Lowest level of a polyomino of 18 squares with free and hard walls

· A · · · · ·
· B C D E · ·
· F G H I J K
· L M N · O ·
P Q R · · · ·

In the union of these 18 unit squares, a particle has the energy ∫|∇ψ|² + ∮αψ², so that ∂ψ/∂n + αψ = 0 on the boundary. Here α = ∞ (hard, ψ = 0) along the bottom of N and the bottom of K; and α = 0 (free, or Neumann) on every other wall. Bound the lowest eigenvalue λ, in the continuum. How does λ respond to a change of one wall?

Bounds are rounded outwards (lower ones down, upper ones up). Gaps come from the printed bounds.

Along a straight run of squares, the energy per unit probability is at least the lowest level of an interval with the same length and end coefficients.

direction | runs | length | α at the ends | level ≥
along x | A, O | 1 | 0, 0 | 0
along x | BCDE | 4 | 0, 0 | 0
along x | FGHIJK | 6 | 0, 0 | 0
along x | LMN, PQR | 3 | 0, 0 | 0
along y | ABFLQ | 5 | 0, 0 | 0
along y | CGMR | 4 | 0, 0 | 0
along y | DHN | 3 | 0, ∞ | 0.2741
along y | EI, JO | 2 | 0, 0 | 0
along y | K | 1 | 0, ∞ | 2.4674
along y | P | 1 | 0, 0 | 0

No square's two runs are cheaper than A's, so slicing gives only λ ≥ 0.

From above, try a piecewise bilinear ψ with these corner values:

 · 20 20  ·  ·  ·  ·  ·
 · 19 18 14 11 10  ·  ·
 · 16 15 13 10  7  2  1
 · 14 12  9  7  5  0  0
14 13 10  0  0  2  3  ·
14 13  9  8  ·  ·  ·  ·

Summed over A to R, ∫|∇ψ|² = (16 + 60 + 82 + 60 + 52 + 52 + 112 + 112 + 76 + 174 + 16 + 52 + 484 + 394 + 60 + 6 + 76 + 336)/6 = 370 and ∫ψ² = (13348 + 10434 + 8140 + 5214 + 3274 + 7336 + 5458 + 3478 + 1930 + 528 + 28 + 5428 + 2392 + 772 + 246 + 6564 + 4594 + 1788)/36 = 6746/3. So λ ≤ 555/3373 ≤ 0.1646.

Hersch's method gives each shared edge its own number p, and adds p∫ψ² over that edge to the energy on one side and −p∫ψ² on the other, which changes nothing in total. Each square then separates into intervals with these Robin coefficients at their ends (α at walls), and λ is at least the lowest square's level. The table gives each interval's two coefficients and its ground state, with rounded constants and coordinates measured within the square, and adds up the exact levels, each rounded down.

square | x ends: ground state | y ends: ground state | level ≥
A | (0, 0): 1 | (0.09, 0): cos(0.296(1−y)) | 0.0873
B | (0, 0.12): cos(0.340x) | (0.07, −0.09): cosh(0.163y + 0.46) | 0.1153 − 0.0265 = 0.0888
C | (−0.12, 0.13): sinh(0.0747(1−x) + 0.65) | (0.09, 0): cos(0.296(1−y)) | −0.0056 + 0.0873 = 0.0817
D | (−0.13, 0.14): sinh(0.0904(1−x) + 0.77) | (0.1, 0): cos(0.311(1−y)) | −0.0082 + 0.0967 = 0.0885
E | (−0.14, 0): cosh(0.383(1−x)) | (0.25, 0): cos(0.480(1−y)) | −0.1468 + 0.2304 = 0.0836
F | (0, 0.16): cos(0.390x) | (0.01, −0.07): cosh(0.249y + 0.040) | 0.1518 − 0.0620 = 0.0898
G | (−0.16, 0.21): sin(0.127(1−x) + 0.54) | (0.18, −0.09): cos(0.268y − 0.59) | 0.0161 + 0.0716 = 0.0877
H | (−0.21, 0.05): cosh(0.424(1−x) + 0.12) | (0.44, −0.1): cos(0.515y − 0.71) | −0.1800 + 0.2653 = 0.0853
I | (−0.05, 0.48): cos(0.595x + 0.084) | (0, −0.25): cosh(0.522y) | 0.3540 − 0.2723 = 0.0817
J | (−0.48, 1.4): sin(0.435(1−x) + 0.30) | (−0.09, 0): cosh(0.305(1−y)) | 0.1892 − 0.0928 = 0.0964
K | (−1.4, 0): cosh(1.54(1−x)) | (∞, 0): sin(πy/2) | −2.3594 + 2.4674 = 0.1080
L | (0, 0.15): cos(0.378x) | (−0.05, −0.01): cosh(0.246(1−y) − 0.041) | 0.1427 − 0.0608 = 0.0819
M | (−0.15, 0.99): cos(0.732x + 0.20) | (−0.25, −0.18): cosh(0.669(1−y) − 0.28) | 0.5358 − 0.4473 = 0.0885
N | (−0.99, 0): cosh(1.19(1−x)) | (∞, −0.44): sin(1.23y) | −1.4193 + 1.5038 = 0.0845
O | (0, 0): 1 | (0, 0.09): cos(0.296y) | 0.0873
P | (0, 0.09): cos(0.296x) | (0, 0): 1 | 0.0873
Q | (−0.09, 0.14): cos(0.192x + 0.44) | (0, 0.05): cos(0.222y) | 0.0367 + 0.0491 = 0.0858
R | (−0.14, 0): cosh(0.383(1−x)) | (0, 0.25): cos(0.480y) | −0.1468 + 0.2304 = 0.0836

Hence λ ≥ 0.0817, set by C and I. Subdividing tightens this. Each row below uses the optimal p on its grid for the lower bound, and Rayleigh–Ritz with piecewise biquadratic functions for the upper one. Graded parts grow as 1:3:5:… from both ends.

parts per side | numbers p | functions | lower | upper | gap/upper | time
1 | 23 | 93 | 0.0863 | 0.1386 | 38% | 9 ms
2 equal | 118 | 331 | 0.0984 | 0.1321 | 26% | 20 ms
4 graded | 524 | 1239 | 0.1105 | 0.1257 | 12% | 60 ms
8 graded | 2200 | 4783 | 0.1167 | 0.1231 | 5.2% | 0.3 s
16 graded | 9008 | 18783 | 0.1194 | 0.1221 | 2.2% | 1.4 s

With a single wall changed, the same two methods give these enclosures of λ, for seven of the 18 walls.

wall | α | lower | upper
bottom of N | ∞ → 0 | 0.02784 | 0.02835
bottom of K | ∞ → 0 | 0.0698 | 0.0715
right of E | 0 → ∞ | 0.1523 | 0.1566
right of N | 0 → ∞ | 0.1437 | 0.1489
bottom of PQR | 0 → ∞ | 0.1850 | 0.1870
right of A | 0 → ∞ | 0.2064 | 0.2150
left of ABFL | 0 → ∞ | 0.3851 | 0.3936